Confining the equilibrium size of ¹B₂ in two electrons on three charges 3/4 (isosceles triangle with apex angle 120°)

Two electrons move in the continuum around fixed point charges: X(1) and X(3) are each a distance R from X(2), at an angle of 120°. In atomic units Ĥ = h₁ + h₂ + 1/r₁₂ + C/R, with h = −∇²/2 − (3/4)/r_X(1) − (3/4)/r_X(2) − (3/4)/r_X(3). Here C/R is the centres' exact repulsion, so C is 2·(9/16)/1 + (9/16)/1.732 ≈ 1.450. The point group is C2v, with X(1) at (0, 0.87, −0.17)R, X(2) at (0, 0, 0.33)R and X(3) at (0, −0.87, −0.17)R. E(R) is the lowest level in ¹B₂ (transforming like y). Where is its minimum, with the shape held fixed?

Bounds are rounded outwards (lower ones down, upper ones up), C is rounded down in the bound for small R, and each chord's constant term comes from its rounded slope. Gaps and percentages come from the printed numbers, and the gaps are rounded up.

At each size, h is replaced by certified lower bounds on its levels, and 1/r₁₂ by the smaller (Q r₁₂ Q)⁻¹ on a set Q of orbital pairs. That is Bazley's lower bound on E, and it also gives a ρ below the next level. A normalized ψ of K correlated Gaussians gives the upper bound λ, with residual r = (Ĥ − λ)ψ. For a shift c that makes Ĥ + c positive, (Ĥ − E)(Ĥ − ρ)/(Ĥ + c) ≥ 0. This weighted form of Temple's inequality puts E within the gap μ(ρ + c)/(ρ − λ) of λ, for a certified μ ≥ ⟨r|(Ĥ + c)⁻¹|r⟩, rounded up far enough to cover the rounding of λ. An uncertified scan with a small basis locates the well and guides the choice of sizes. At R = 3.92, where ρ = −0.450 and c = 1.921:

K | λ | weighted gap
8 | −0.6045 | 0.0114·1.471/0.1545 ≤ 0.1086
16 | −0.6090 | 0.00246·1.471/0.1590 ≤ 0.0228
32 | −0.60993 | 0.000400·1.471/0.15993 ≤ 0.00368
64 | −0.610082 | 5.21×10⁻⁵·1.471/0.160082 ≤ 0.000479
128 | −0.6100997 | 5.72×10⁻⁶·1.471/0.1600997 ≤ 0.0000526
256 | −0.61010154 | 8.36×10⁻⁷·1.471/0.16010154 ≤ 0.00000769

The well's lowest upper bound is U = −0.61010154, at R = 3.92. Other sizes, each with its own c, can do with fewer Gaussians where they lie well above that:

R | Bazley | ρ | K | λ | weighted gap | best lower bound L | seconds
1 | −0.2628 | −0.165 | 8 | −0.242 | 0.0206·3.086/0.077 ≤ 0.826 | −0.2628 | 13
2 | −0.5751 | −0.434 | 64 | −0.56374 | 8.06×10⁻⁵·1.872/0.12974 ≤ 0.00117 | −0.56491 | 16
2.8 | −0.6104 | −0.450 | 64 | −0.601908 | 6.72×10⁻⁵·1.603/0.151908 ≤ 0.000710 | −0.602618 | 16
3.25 | −0.6153 | −0.454 | 128 | −0.6078955 | 6.97×10⁻⁶·1.53/0.1538955 ≤ 0.0000693 | −0.6079648 | 24
3.53 | −0.6147 | −0.457 | 128 | −0.6094577 | 5.99×10⁻⁶·1.503/0.1524577 ≤ 0.0000591 | −0.6095168 | 27
3.69 | −0.6155 | −0.454 | 256 | −0.60989611 | 7.75×10⁻⁷·1.484/0.15589611 ≤ 0.00000738 | −0.60990349 | 56
3.78 | −0.6140 | −0.537 | 256 | −0.6100292 | 7.89×10⁻⁷·1.39/0.0730292 ≤ 0.0000151 | −0.6100443 | 71
3.83 | −0.6138 | −0.535 | 256 | −0.6100727 | 8.00×10⁻⁷·1.397/0.0750727 ≤ 0.0000149 | −0.6100876 | 75
3.86 | −0.6158 | −0.440 | 256 | −0.61008922 | 7.61×10⁻⁷·1.495/0.17008922 ≤ 0.00000669 | −0.61009591 | 68
3.92 | −0.6143 | −0.450 | 256 | −0.61010154 | 8.36×10⁻⁷·1.471/0.16010154 ≤ 0.00000769 | −0.61010923 | 54
3.98 | −0.6137 | −0.448 | 256 | −0.61008824 | 7.76×10⁻⁷·1.478/0.16208824 ≤ 0.00000708 | −0.61009532 | 61
4.015 | −0.6144 | −0.447 | 256 | −0.61006937 | 7.51×10⁻⁷·1.482/0.16306937 ≤ 0.00000683 | −0.61007620 | 60
4.08 | −0.6150 | −0.446 | 256 | −0.61001397 | 7.07×10⁻⁷·1.469/0.16401397 ≤ 0.00000634 | −0.61002031 | 53
4.2 | −0.6136 | −0.444 | 256 | −0.60984810 | 6.48×10⁻⁷·1.461/0.16584810 ≤ 0.00000571 | −0.60985381 | 59
4.4 | −0.6135 | −0.441 | 128 | −0.6094124 | 4.52×10⁻⁶·1.46/0.1684124 ≤ 0.0000392 | −0.6094516 | 32
4.75 | −0.6105 | −0.473 | 128 | −0.6082852 | 4.70×10⁻⁶·1.432/0.1352852 ≤ 0.0000498 | −0.6083350 | 17
5.4 | −0.6071 | −0.463 | 64 | −0.605408 | 3.03×10⁻⁵·1.439/0.142408 ≤ 0.000307 | −0.605715 | 10
6.5 | −0.6013 | −0.420 | 64 | −0.599801 | 1.94×10⁻⁵·1.487/0.179801 ≤ 0.000161 | −0.599962 | 22
8.5 | −0.5922 | −0.421 | 16 | −0.59075 | 0.000701·1.539/0.16975 ≤ 0.00636 | −0.5922 | 10
12 | −0.5841 | −0.407 | 16 | −0.58208 | 0.000400·1.603/0.17508 ≤ 0.00367 | −0.5841 | 10
17 | −0.5785 | −0.394 | 8 | −0.5744 | 0.00366·1.651/0.1804 ≤ 0.0335 | −0.5785 | 14
25 | −0.5725 | −0.392 | 8 | −0.5700 | 0.00366·1.681/0.1780 ≤ 0.0346 | −0.5725 | 29
37 | −0.5691 | −0.375 | 8 | −0.5669 | 0.00365·1.716/0.1919 ≤ 0.0327 | −0.5691 | 17
55 | −0.5671 | −0.363 | 8 | −0.5649 | 0.00365·1.741/0.2019 ≤ 0.0315 | −0.5671 | 23

Scaling lengths by R turns R²Ĥ into a kinetic energy plus R times a fixed potential, so R²E is concave and lies above its chords. Between sizes a and b, R²(E − U) is therefore at least its own chord less |U|(R − a)(b − R). Give each size with L > U the reach w = R√((L − U)/|U|), rounded down. By Cauchy–Schwarz, E stays above U between two sizes whose reaches add up to more than the step between them:

R | L − U | w | w + next w, against the step
1 | 0.34730154 | 0.754 | 1.298 > 1
2 | 0.04519154 | 0.544 | 0.854 > 0.8
2.8 | 0.00748354 | 0.31 | 0.502 > 0.45
3.25 | 0.00213674 | 0.192 | 0.301 > 0.28
3.53 | 0.00058474 | 0.109 | 0.1754 > 0.16
3.69 | 0.00019805 | 0.0664 | 0.103 > 0.09
3.78 | 0.00005724 | 0.0366 | 0.0549 > 0.05
3.83 | 0.00001394 | 0.0183 | 0.03 ≤ 0.03
3.86 | 0.00000563 | 0.0117 | —
3.92 | −0.00000769 | no reach | —
3.98 | 0.00000622 | 0.0127 | 0.0385 > 0.035
4.015 | 0.00002534 | 0.0258 | 0.0728 > 0.065
4.08 | 0.00008123 | 0.047 | 0.1316 > 0.12
4.2 | 0.00024773 | 0.0846 | 0.2276 > 0.2
4.4 | 0.00064994 | 0.143 | 0.398 > 0.35
4.75 | 0.00176654 | 0.255 | 0.712 > 0.65
5.4 | 0.00438654 | 0.457 | 1.294 > 1.1
6.5 | 0.01013954 | 0.837 | 2.287 > 2
8.5 | 0.01790154 | 1.45 | 3.92 > 3.5
12 | 0.02600154 | 2.47 | 6.33 > 5
17 | 0.03160154 | 3.86 | 10.06 > 8
25 | 0.03760154 | 6.2 | 15.79 > 12
37 | 0.04100154 | 9.59 | 24.19 > 18
55 | 0.04300154 | 14.6 | —

For small R, uniting the centres and dropping the electrons' repulsion (1s², charge 9/4) gives E ≥ −5.0625 + 1.4497/R, which is at least −0.24 up to R = 0.3. Its reach there is 0.233, and 0.987 > 0.7 joins it to R = 1. Over R ≤ 55, then, E is lowest between R = 3.83 and 3.98 (±1.9%), which proves a local minimum. The chords there, rounded down to R²E ≥ 9.03522022 − 4.69570084R, 9.24465104 − 4.74995753R and 9.50428464 − 4.81619059R, keep E above −0.6101016, −0.6101393 and −0.6101378, so that minimum is in [−0.6101393, −0.61010154]. Reaching R = 55 from there costs at least 0.04300154. The minimum is between 0.04760154 and 0.0476393 below separated centres with one 1s electron on a charge 3/4 and one 1s electron on another charge 3/4 (−9/32 − 9/32 = −0.5625), a depth known to ±0.040%. Other ways of breaking up, or of changing shape, may lie lower. Bazley's bounds alone first exceed U at R = 2 and 5.4, going outwards.